Rabi model: fifth level of a sector

A doublet (σz = ±1, σ₊ = σ₋† = |↑⟩⟨↓|) couples to an untruncated oscillator a. In units of a's quantum,
H = a†a + 0.25σz + 0.8(a + a†)(σ₊ + σ₋).
Enclose the fifth-lowest eigenvalue E among the states that H connects to |0,↓⟩ (no quanta).

Bounds are rounded outwards (lower ones down, upper ones up). Gaps come from the printed numbers.

aσ₊ annihilates |0,↓⟩, and a†σ₊ and a†σ₋ alternately generate |0,↓⟩, |1,↑⟩, |2,↓⟩, |3,↑⟩, |4,↓⟩, …. In this chain d(n) = ⟨n|H|n⟩ and β(n) = ⟨n−1|H|n⟩², counting sites from 0.
|2j,↓⟩: d(2j) = 2j − 0.25, β(2j) = 0.64(2j).
|2j+1,↑⟩: d(2j+1) = (2j+1) + 0.25 = 2j + 1.25, β(2j+1) = 0.64(2j+1).
Thus d = −0.25, 1.25, 1.75, 3.25, 3.75, 5.25, 5.75, 7.25, … and β = 0, 0.64, 1.28, 1.92, 2.56, 3.2, 3.84, 4.48, ….

For any weight q > 0, a link can lower the energy by at most qψ(n)² + (β/q)ψ(n−1)², by a completed square. So H ≥ diag R, with R(n) = d(n) − q(n) − β(n+1)/q(n+1) and q(0) = 0. For the tail, q(2j) = 0.32(2j) and q(2j+1) = 0.4(2j+1) give
R(2j) = 2j − 0.25 − 0.32(2j) − 1.6 = 1.36j − 1.85,
R(2j+1) = 2j + 1.25 − 0.4(2j+1) − 2 = 1.2j − 1.15.
Beyond site 12, R(n) ≥ R(13) = 6.05 ≥ x = 3.288, so there the pivots of H − x, eliminated inwards by p(n) = d(n) − x − β(n+1)/p(n+1), are at least q(n). From q(13) = 5.2, rounding down:
p(12): 8.462 − 8.32/5.2 → 6.862
p(11): 7.962 − 7.68/6.862 → 6.842
p(10): 6.462 − 7.04/6.842 → 5.433
p(9): 5.962 − 6.4/5.433 → 4.784
p(8): 4.462 − 5.76/4.784 → 3.257
p(7): 3.962 − 5.12/3.257 → 2.39
p(6): 2.462 − 4.48/2.39 → 0.587
p(5): 1.962 − 3.84/0.587 → −4.58
p(4): 0.462 + 3.2/4.58 → 1.16
p(3): −0.038 − 2.56/1.16 → −2.245
p(2): −1.538 + 1.92/2.245 → −0.683
p(1): −2.038 + 1.28/0.683 → −0.164
p(0): −3.538 + 0.64/0.164 → 0.364
With four negative pivots, Sylvester's law of inertia allows at most four levels below x, so E ≥ 3.288.

Cutting the chain after site 12 can only raise each level (Ritz). At x = 3.291, rounding up:
p(12): 8.459 → 8.459
p(11): 7.959 − 7.68/8.459 → 7.052
p(10): 6.459 − 7.04/7.052 → 5.461
p(9): 5.959 − 6.4/5.461 → 4.788
p(8): 4.459 − 5.76/4.788 → 3.256
p(7): 3.959 − 5.12/3.256 → 2.387
p(6): 2.459 − 4.48/2.387 → 0.583
p(5): 1.959 − 3.84/0.583 → −4.627
p(4): 0.459 + 3.2/4.627 → 1.151
p(3): −0.041 − 2.56/1.151 → −2.265
p(2): −1.541 + 1.92/2.265 → −0.693
p(1): −2.041 + 1.28/0.693 → −0.193
p(0): −3.541 + 0.64/0.193 → −0.224
Five are negative, so E < 3.291.

Likewise, with more digits and enough sites to converge, for levels 1 to 6:
level | uncoupled | lower | upper
1 | −0.25 | −0.7364 | −0.7363
2 | 1.25 | 0.2534 | 0.2535
3 | 1.75 | 1.4099 | 1.4100
4 | 3.25 | 2.3893 | 2.3894
5 | 3.75 | 3.2895 | 3.2896
6 | 5.25 | 4.4295 | 4.4296
Levels 4 and 5 stay at least 0.900 apart.

Levels 4 to 6 have the mean spacing D ≈ 1.02. Each row is a separate certificate, whose pivots keep more digits than the worked ones.
last site kept | lower (pivots) | upper (chain cut there) | gap/D | time
4 | 1.25 (tail) | 5.39 | 4.1 | 5 ms
6 | 2.45 (tail) | 3.88 | 1.4 | 5 ms
8 | 3.24 | 3.37 | 0.13 | 6 ms
10 | 3.2863 | 3.2934 | 0.0070 | 4 ms
13 | 3.289566 | 3.289586 | 2.0e-5 | 5 ms
16 | 3.2895776663 | 3.2895776751 | 8.6e-9 | 5 ms
(tail): set by the least R further out.

The uncertified eigenvector's largest weights are 23% on |6,↓⟩, 19% on |2,↓⟩ and 18% on |7,↑⟩, with ⟨a†a⟩ ≈ 4.84 and ⟨σz⟩ ≈ −0.281.